Two electrons in an elliptic quantum dot

Two electrons in a trap with frequencies 1 and 1.5 have the relative Hamiltonian H = p² + ¼[x² + 2.25y²] + λ/r on ℝ², in oscillator units, with λ = 4. E₁ ≤ E₂ ≤ … are its singlet levels that are even in x and even in y.

Bounds, including ρ, are rounded outwards (lower ones down, upper ones up). Gaps come from the printed numbers.

At λ = 0, the levels (i + ½) + 1.5(j + ½), with i even and j even, begin with 1.25 at (0, 0), 3.25 at (2, 0), 4.25 at (0, 2), 5.25 at (4, 0), 6.25 at (2, 2) and 7.25 at (0, 4). The tangent 4/r ≥ 6/2.06 − 2r²/2.06³ takes 0.91514 off each squared trap frequency, leaving modes 0.2913 and 1.1554. So E₁ ≥ 3.635 from 2.9126 + 0.5 × 0.2913 + 0.5 × 1.1554 and E₂ ≥ 4.218 from 2.9126 + 2.5 × 0.2913 + 0.5 × 1.1554.

Trial functions are rᵏ cos lθ exp(−0.3r²), with θ the angle from the x axis and |l| ≤ k ≤ D, where the two lowest powers of l = 0 enter only as 1 + λr to keep ⟨H²⟩ finite. H sends rᵏ to (l² − k²)rᵏ⁻² + λrᵏ⁻¹ + (1.2k + 1.2)rᵏ + (0.2025 − 0.3125 cos²θ)rᵏ⁺², and between l = 0, 2 and 4, cos²θ has diagonal 1/2, 1/2, 1/2 and couplings √(1/8) and 1/4.

Levels rise with λ, and if Eₙ₊₁ ≥ ρ, a state with mean η < ρ and variance σ² proves Eₙ ≥ η − σ²/(ρ − η). So start from E₆ ≥ 7.25, and raise λ while the Ritz value of E₅ (D = 28) stays under that.
λ | Ritz values just below η | η − σ²/(ρ − η) | from here on
2 | 3.16, 4.54, 5.62, 6.39 | 7.1995 − (1.5×10⁻¹⁹)/(7.25 − 7.1995) | E₅ ≥ 7.199
3.5 | 4.09, 5.36, 6.39 | 7.1424 − (4.0×10⁻¹⁹)/(7.199 − 7.1424) | E₄ ≥ 7.142

At λ = 4, take ρ = 7.142. On the lowest three Ritz vectors, each negative eigenvalue μ of H − ρ against (H − ρ)² gives one of Lehmann's lower bounds ρ + 1/μ, from E₃ down. E₁'s gap is relative to its Coulomb shift 3.11.
D | functions | E₃ | E₂ | E₁ | σ² for E₁ | gap | time
4 | 8 | [6.10, 6.72] | [5.50, 5.65] | [4.3523, 4.3581] | 0.012 | 0.19% | 8 ms
6 | 15 | [6.570, 6.634] | [5.6108, 5.6158] | [4.35562, 4.35577] | 0.00037 | 0.0048% | 10 ms
8 | 24 | [6.6252, 6.6285] | [5.61443, 5.61460] | [4.3557139, 4.3557171] | 8.7×10⁻⁶ | 0.00010% | 10 ms
12 | 48 | [6.6282386, 6.6282419] | [5.61456885, 5.61456896] | [4.355716175, 4.355716177] | 3.2×10⁻⁹ | 6.4×10⁻⁸% | 20 ms
Neither 3.25 nor 4.218 could have served as Temple's ρ for E₁. E₁'s trial state has weights 0.8273, 0.1670, 0.0056, 0.0001 in l = 0, 2, 4, 6, and under 0.0001 in each other l.